Local energies of the spin-½ Ising cross-coupled ladder with a field along x

Each cell n ∈ ℤ has spins aₙ and bₙ of length ½ (ħ = 1), and

H = Σₙ [−aᶻₙaᶻₙ₊₁ − bᶻₙbᶻₙ₊₁ − 1.5 aᶻₙbᶻₙ − aᶻₙbᶻₙ₊₁ − bᶻₙaᶻₙ₊₁ − aˣₙ − bˣₙ].

Bound the ground-state energy per cell, e, by Barta's inequality with Jastrow functions.

Bounds are rounded outwards (lower ones down, upper ones and ⟨H⟩ up). Gaps come from the printed bounds.

No off-diagonal element in the z basis is positive. The ground state is then nonnegative, so for any ψ > 0, e is an average of the local energy Hψ/ψ per cell over configurations, and at least its minimum. A pattern lists the sites in the order a₁, b₁, a₂, … and repeats.

For ψ = 1 the local energy is −2.375 on ↑↑, −0.625 on ↑↓, −1 on ↑↑↑↓, −0.375 on ↑↑↓↓, −35/24 on ↑↑↑↑↑↓ and −25/24 on ↑↑↑↑↓↓, and a search of all patterns finds nothing lower than −2.375.

For ψ = Πₙ u^(2 (aᶻₙbᶻₙ + bᶻₙaᶻₙ₊₁)), lowering aᶻₙ multiplies ψ by u^(−2bᶻₙ₋₁ − 2bᶻₙ); lowering bᶻₙ, by u^(−2aᶻₙ − 2aᶻₙ₊₁) (with the values before the move).

pattern | local energy | at u = 10/7
↑↑ | −1.375 − u⁻² | −1.8650
↑↓ | 0.375 − u² | −1.6658
↑↑↑↓ | −0.5 − 0.25(u⁻² + u²) | −1.1327
↑↑↓↓ | −0.375 | −0.3750
↑↑↑↑↑↓ | −19/24 − 0.5u⁻² − (1/6)u² | −1.3768

Each piece of the local energy depends on at most four consecutive spins, so a configuration is a path through overlapping words, and the lowest is a cycle. The table shows a few, including the lowest from a search of them all, the pattern ↑↑, so e ≥ −1.865.

For ψ = Πₙ u^(2 (aᶻₙbᶻₙ + aᶻₙaᶻₙ₊₁ + bᶻₙaᶻₙ₊₁ + bᶻₙbᶻₙ₊₁)), lowering aᶻₙ multiplies ψ by u^(−2aᶻₙ₋₁ − 2bᶻₙ₋₁ − 2bᶻₙ − 2aᶻₙ₊₁); lowering bᶻₙ, by u^(−2bᶻₙ₋₁ − 2aᶻₙ − 2aᶻₙ₊₁ − 2bᶻₙ₊₁).

pattern | local energy | at u = 19/14
↑↑ | −1.375 − u⁻⁴ | −1.6698
↑↓ | −0.625 | −0.6250
↑↑↑↓ | −0.25 − 0.5u⁻² − 0.25u⁴ | −1.3696
↑↑↓↓ | 0.625 − u² | −1.2168
↑↓↓↑ | 0.375 − u² | −1.4668
↑↑↓↑↑↓ | −13/24 − (1/3)u⁴ | −1.6725

With words of five spins, the search finds no cycle below the pattern ↑↑↓↑↑↓, so e ≥ −1.6725.

For ψ = Πₙ u^(2 (aᶻₙbᶻₙ + aᶻₙaᶻₙ₊₁ + aᶻₙbᶻₙ₊₁ + bᶻₙaᶻₙ₊₁ + bᶻₙbᶻₙ₊₁ + bᶻₙaᶻₙ₊₂)), lowering aᶻₙ multiplies ψ by u^(−2bᶻₙ₋₂ − 2aᶻₙ₋₁ − 2bᶻₙ₋₁ − 2bᶻₙ − 2aᶻₙ₊₁ − 2bᶻₙ₊₁); lowering bᶻₙ, by u^(−2aᶻₙ₋₁ − 2bᶻₙ₋₁ − 2aᶻₙ − 2aᶻₙ₊₁ − 2bᶻₙ₊₁ − 2aᶻₙ₊₂).

pattern | local energy | at u = 9/7
↑↑ | −1.375 − u⁻⁶ | −1.5964
↑↓ | 0.375 − u² | −1.2781
↑↑↑↓ | −0.75u⁻² − 0.25u⁶ | −1.5830
↑↑↓↓ | 0.625 − u² | −1.0281
↑↑↑↑↑↓ | −11/24 − (2/3)u⁻⁴ − (1/6)(u⁻² + u⁶) | −1.5560

With words of seven spins, the search finds no cycle below the pattern ↑↑, so e ≥ −1.5964.

A matrix-product state of bond dimension 8 gives e ≤ −1.5586. Each row below optimizes one factor for every product of z components of its type and of even degree. Distances count places in the order above. The factors printed above were simplified, so a row of the same type can do better. A gap is the distance to −1.5586 as a fraction of |e| ≈ 1.5586.

products | factors | e ≥ | gap | some lowest patterns | ⟨H⟩ in ψ | time
pairs, distance ≤ 1 | 2 | −1.829 | 17% | ↑↑, ↓↑ | −1.177 | 0.01 s
pairs, distance ≤ 2 | 4 | −1.671 | 7.2% | ↑↑, ↓↓, ↑↑↓↑↑↓ | −1.340 | 0.01 s
pairs, distance ≤ 3 | 6 | −1.594 | 2.3% | ↑↑, ↓↓, ↑↑↑↓ | −1.440 | 0.02 s
pairs, distance ≤ 4 | 8 | −1.587 | 1.8% | ↑↑, ↓↓, ↑↑↑↑↓↓↓↓ | −1.462 | 0.03 s
pairs, distance ≤ 5 | 10 | −1.584 | 1.6% | ↑↑, ↓↓, ↑↑↑↑↑↓ | −1.479 | 0.09 s
pairs, distance ≤ 6 | 12 | −1.582 | 1.5% | ↑↑, ↓↓, ↑↑↑↑↓↓↓↓ | not computed | 0.4 s
degree ≤ 4, distance ≤ 3 | 8 | −1.582 | 1.5% | ↑↑, ↓↑, ↓↓ | −1.467 | 0.05 s
degree ≤ 4, distance ≤ 4 | 16 | −1.5682 | 0.62% | ↑↑, ↓↓, ↑↑↓↓↓↓ | −1.493 | 0.1 s

So local energies and that state give −1.5682 ≤ e ≤ −1.5586. The lower bound comes from the optimized factors of the row “degree ≤ 4, distance ≤ 4”, by a separate certificate that is not printed. For comparison, locally translation-invariant density matrices on seven spins give e ≥ −1.5603 (0.3 s), a gap of 0.0017, which is 5.6 times narrower than the 0.0096 of local energies. Altogether, with those density matrices, −1.5603 ≤ e ≤ −1.5586.